Eight protons in the 0h11/2 shell with J = 0 and J = 10 pairing: bounds on the lowest I = 6 level

Eight protons occupy one j = 11/2 orbit, a finite basis of 12 states, as in the simplest model of ¹⁵⁴Hf on a ¹⁴⁶Gd core. In MeV,
H = −n₀ − 0.5 n₁₀,
where n_J counts the pairs of angular momentum J = 0, 2, …, 10. Bound E, the lowest of the four levels with total spin I = 6.

Bounds are rounded outwards (lower ones down, upper ones up), and the certificate's collected terms down. Gaps and percentages come from the printed numbers.

⟨H⟩ depends only on the mean n_J ≥ 0, so minimizing it under any conditions that every state obeys bounds E from below. There are 8·7/2 = 28 pairs, so E ≥ 28·(−1) = −28. Written as a sum over pairs, I² fixes X = 6 n₂ + 20 n₄ + 42 n₆ + 72 n₈ + 110 n₁₀ at I(I + 1) + 8·6·j(j + 1) = 42 + 1716 = 1758. These sum rules give −20.01, at n₀ = 661/55 and n₁₀ = 879/55.

The square of the rank-k multipole operator (k = 2, …, 11) can't be negative. Recoupled into pairs, it is G_k = 8 + 2 Σ R_k(J) n_J ≥ 0, with R_k(J) = −12{11/2 11/2 J; 11/2 11/2 k} (a 6j symbol). The four holes form pairs too. In a channel of w = 2J + 1 states, reordering the operators counts h_J = n_J + w(1 − 2·8/12) ≥ 0 of them, so n₀ ≥ 1/3, n₂ ≥ 5/3, n₄ ≥ 3, n₆ ≥ 13/3, n₈ ≥ 17/3 and n₁₀ ≥ 7. With v particles unpaired (the seniority), the quasi-spin Casimir gives n₀ = (8 − v)(6 − v)/24. The levels divide into 1 with v = 2 and 3 with v = 4, so n₀ ≤ 1.

Of these 17 inequalities the minimum violates ten. Each step imposes the violated one that raises the bound most. Only the closest runners-up are named, and bounds come from the unrounded minima.
1. Imposing n₀ ≤ 1 gives E ≥ −8.68, at n₀ = 1, n₂ = 303/26 and n₁₀ = 399/26. In its place, G₁₁ (which was −16) would give −9.08, G₃ (which was −30) would give −10.28 and G₅ (which was −27) would give −10.46.
2. Imposing n₈ ≥ 17/3 gives E ≥ −6.88, at n₀ = 1, n₂ = 115/12, n₈ = 17/3 and n₁₀ = 47/4. In its place, G₃ (which was −20) would give −7.65, G₁₁ (which was −8.1) would give −7.88 and n₆ ≥ 13/3 would give −7.93.
3. Imposing n₆ ≥ 13/3 gives E ≥ −6.13, at n₀ = 1, n₂ = 27/4, n₆ = 13/3, n₈ = 17/3 and n₁₀ = 41/4. In its place, G₃ (which was −15) would give −6.16.
4. G₃ = 8 − (6006 n₀ + 3198 n₂ − 1058 n₄ − 2730 n₆ + 294 n₈ + 2574 n₁₀)/3003 is −6.59 there. Imposing G₃ ≥ 0 gives E ≥ −5.81, at n₀ = 1, n₂ ≈ 2.65, n₄ ≈ 4.74, n₆ = 13/3, n₈ = 17/3 and n₁₀ ≈ 9.61. In its place, G₁₁ (which was −2.4) would give −5.89.
Now all 17 hold. For a certificate, subtract the conditions with rounded multipliers, collect terms, and give all 28 pairs the lowest coefficient:
H ≥ H − 0.9841 (1 − n₀) − 0.2768 h₈ − 0.08092 h₆ − 0.04845 G₃ + 0.004904 (X − 1758)
≥ −8.0738 + 0.0810 n₀ + 0.0810 n₂ + 0.0810 n₄ + 0.0810 n₆ + 0.0810 n₈ + 0.0809 n₁₀
≥ −8.0738 + 28·0.0809 ≥ −5.81.
Leaving out one group at a time, the linear program falls to −6.56 without seniority, to −6.22 without the hole pairs and to −5.93 without the odd-rank G_k, and can spare the even-rank G_k.

Trial states in this sector bound E from above. The one of seniority 2, with n_J ≈ 1.00, 1.98, 3.68, 6.18, 6.69, 8.46, gives E ≤ −5.23. One of greatest G₂, with n_J ≈ 0.42, 2.93, 4.26, 5.15, 6.24, 8.99, gives E ≤ −4.91. The best I = 6 vector in 21 determinants (20 ms), with n_J ≈ 0.94, 1.95, 4.07, 6.03, 6.29, 8.72, gives E ≤ −5.30. The best vector's excess of 0.51 MeV over −5.81 comes from the certificate's terms (multiplier times value in the unrounded state), led by 0.2768·0.620 for h₈ (34%), 0.04845·2.87 for G₃ (27%), 0.08092·1.70 for h₆ (27%) and 0.9841·0.0557 for (1 − n₀) (11%). The other 1% is rounding and smaller terms.

For O of the form a†a†a† (T1) or a†a†a (T2), the three-body terms of O†O + OO† ≥ 0 cancel, which leaves 28 matrix conditions on the n_J, of size ≤ 6. Step 4 violates six, above all T2 at rank 5/2. That one implies −84 n₀ − 44 n₂ + 27 n₄ + 117 n₆ + 60 n₈ − 89 n₁₀ ≥ 0, where step 4 has −81, and this cut alone gives −5.74. With all 28, a minimum (uncertified) has n_J ≈ 1.00, 2.22, 4.86, 4.71, 5.89, 9.33.
conditions | E ≥ | gap | time
sum rules | −20.01 | 1471% | <1 ms
linear program | −5.81 | 51% | 1 ms
+ T1 | −5.81 | 51% | 20 ms
+ T2 | −5.67 | 37% | 40 ms
Gaps to the upper bound are shares of the 1 MeV spread of the pair energies. So −5.67 ≤ E ≤ −5.30 MeV, with the lower bound from the T2 row, whose own certificate isn't printed.

Adding ⟨H⟩ ≤ −5.3 and extremizing each n_J encloses its mean in the true lowest state.
J | linear program | + T1, T2
0 | 0.48 to 1.00 | 0.63 to 1.00
2 | 1.66 to 3.91 | 1.66 to 3.18
4 | 3.00 to 6.17 | 3.11 to 5.80
6 | 4.33 to 7.43 | 4.33 to 6.70
8 | 5.66 to 7.50 | 5.70 to 7.27
10 | 8.60 to 9.63 | 8.60 to 9.33
An average state has n₀ = 14/33, so the lowest one has at least 1.4 times as many J = 0 pairs.